Do 3pσ and 3dσ cross in ClH¹⁷⁺?

An electron in ℝ³ has H = −½Δ − 17/r_A − 1/r_B in atomic units, with A and B fixed R apart. In ξ = (r_A+r_B)/R and η = (r_B−r_A)/R, the level 3pσ has axial angular momentum m = 0, one node in ξ and one node in η, and 3dσ has m = 0, no node in ξ and 2 nodes in η (the names are those of the united atom). Are their energies E(R) ever equal?

Bounds are rounded outwards (lower ones down, upper ones up). The column "apart by at least" and the percentage come from the printed bounds.

3pσ starts from charge 18's 3p as −18 − (136/5)R². 2sσ and 3pσ never cross, so at large R they end at −289/8 (n = 2 on A) and −289/18 (n = 3 on A), 3pσ with parabolic numbers n₁ = 1, n₂ = 1. There it is about −289/18 − 1/R.
3dσ starts from charge 18's 3d as −18 − (136/35)R². 1sσ, 2pσ and 3dσ never cross, so at large R they end at −289/2 (n = 1 on A), −289/8 (n = 2 on A) and −289/18 (n = 3 on A), 3dσ with parabolic numbers n₁ = 0, n₂ = 2. There it is about −289/18 − 1/R − 9/(17R²).
These series put 3pσ lower at small R and 3dσ lower at large R.

With E = −2p²/R², 2r_Ar_B(H−E) is the sum of X = −∂(ξ²−1)∂ + p²(ξ²−1) − 18Rξ on ξ > 1 and Y = −∂(1−η²)∂ + p²(1−η²) − 16Rη on |η| < 1. 3pσ pairs X's second eigenvalue α with Y's second β, and 3dσ the lowest with the third. As α + β grows with p and vanishes at the level, a level is above a trial energy exactly when its α + β > 0 there. On Laguerre and Legendre series, X and Y are diagonal plus a sum of squares. Dropping the squares beyond a cut gives exact floors under α and β, and zeroing the coefficients beyond it gives ceilings.
At R = 0.15 and p = 0.452, 3pσ has α ≤ −2.50 and β ≤ 2.48, so α + β ≤ −0.02; 3dσ has α ≥ −6.212 and β ≥ 6.236, so α + β ≥ 0.024. So 3pσ < −2(0.452/0.15)² < 3dσ.
At R = 0.25 and p = 0.755, 3pσ has α ≥ −2.94 and β ≥ 2.96, so α + β ≥ 0.02; 3dσ has α ≤ −6.685 and β ≤ 6.665, so α + β ≤ −0.02. So 3dσ < −2(0.755/0.25)² < 3pσ.
Hence they cross between 0.15 and 0.25. At 0.25, cuts at N Laguerre and L Legendre terms give:
N | L | 3dσ | 3pσ | apart by at least | time
3 | 4 | [−19.5, −18.1] | [−18.4, −18.1] | overlap | 6 ms
3 | 6 | [−18.302, −18.299] | [−18.135, −18.134] | 0.164 | 5 ms

Bisecting [0.15, 0.25], with cuts that enclose each level to 1/30 of their difference before rounding:
R | 3pσ | 3dσ | lower | N, L (each the larger of the two levels')
0.2 | [−18.228, −18.227] | [−18.184, −18.182] | 3pσ | 3, 6
0.22 | [−18.197, −18.195] | [−18.227, −18.225] | 3dσ | 3, 6
0.21 | [−18.2132, −18.2129] | [−18.2039, −18.2038] | 3pσ | 3, 7
0.215 | [−18.2050, −18.2047] | [−18.2148, −18.2147] | 3dσ | 3, 7
0.212 | [−18.2099, −18.2098] | [−18.2082, −18.2081] | 3pσ | 4, 7
0.214 | [−18.2067, −18.2064] | [−18.2126, −18.2125] | 3dσ | 3, 7
0.213 | [−18.2083, −18.2081] | [−18.2104, −18.2103] | 3dσ | 4, 7
0.2125 | [−18.20901, −18.20900] | [−18.20928, −18.20927] | 3dσ | 5, 7
A crossing lies in [0.212, 0.2125], a range of 0.24%. The product RE falls as R grows, by the virial theorem, so the energy there is between 0.2125×(−18.21)/0.212 ≥ −18.253 and 0.212×(−18.209)/0.2125 ≤ −18.166, using long cuts for 3pσ's floor at 0.2125 and its ceiling at 0.212.

There, uncertified, 3pσ has kinetic energy 17.86, ⟨ξ⟩ = 2.76 and ⟨η⟩ = −0.16 in its eigenfunctions of X and Y, and 3dσ has 18.67, 3.79 and −0.18, so the slopes differ by 0.81/0.212 ≈ 3.8. Both have m = 0, yet the non-crossing rule fails, because α is a further conserved quantity: about −2.78 for 3pσ and −6.48 for 3dσ.

Since RE falls, on a stretch [x, y] the difference 3pσ − 3dσ is at least (y × 3pσ's floor at y − x × 3dσ's ceiling at x)/y:
on [0.472, 0.5], (0.472×18.8 − 0.5×17.6)/0.5 ≥ 0.147;
on [0.448, 0.472], (0.448×18.8 − 0.472×17.7)/0.472 ≥ 0.144;
on [0.427, 0.448], (0.427×18.8 − 0.448×17.7)/0.448 ≥ 0.218;
on [0.408, 0.427], (0.408×18.7 − 0.427×17.7)/0.427 ≥ 0.167;
on [0.392, 0.408], (0.392×18.7 − 0.408×17.8)/0.408 ≥ 0.166;
on [0.378, 0.392], (0.378×18.67 − 0.392×17.78)/0.392 ≥ 0.223;
on [0.365, 0.378], (0.365×18.63 − 0.378×17.82)/0.378 ≥ 0.169;
on [0.25, 0.2513], (0.25×18.29 − 0.2513×18.14)/0.2513 ≥ 0.0553.
With 23 more such stretches, not shown, that excludes a crossing from 0.25 to 0.5.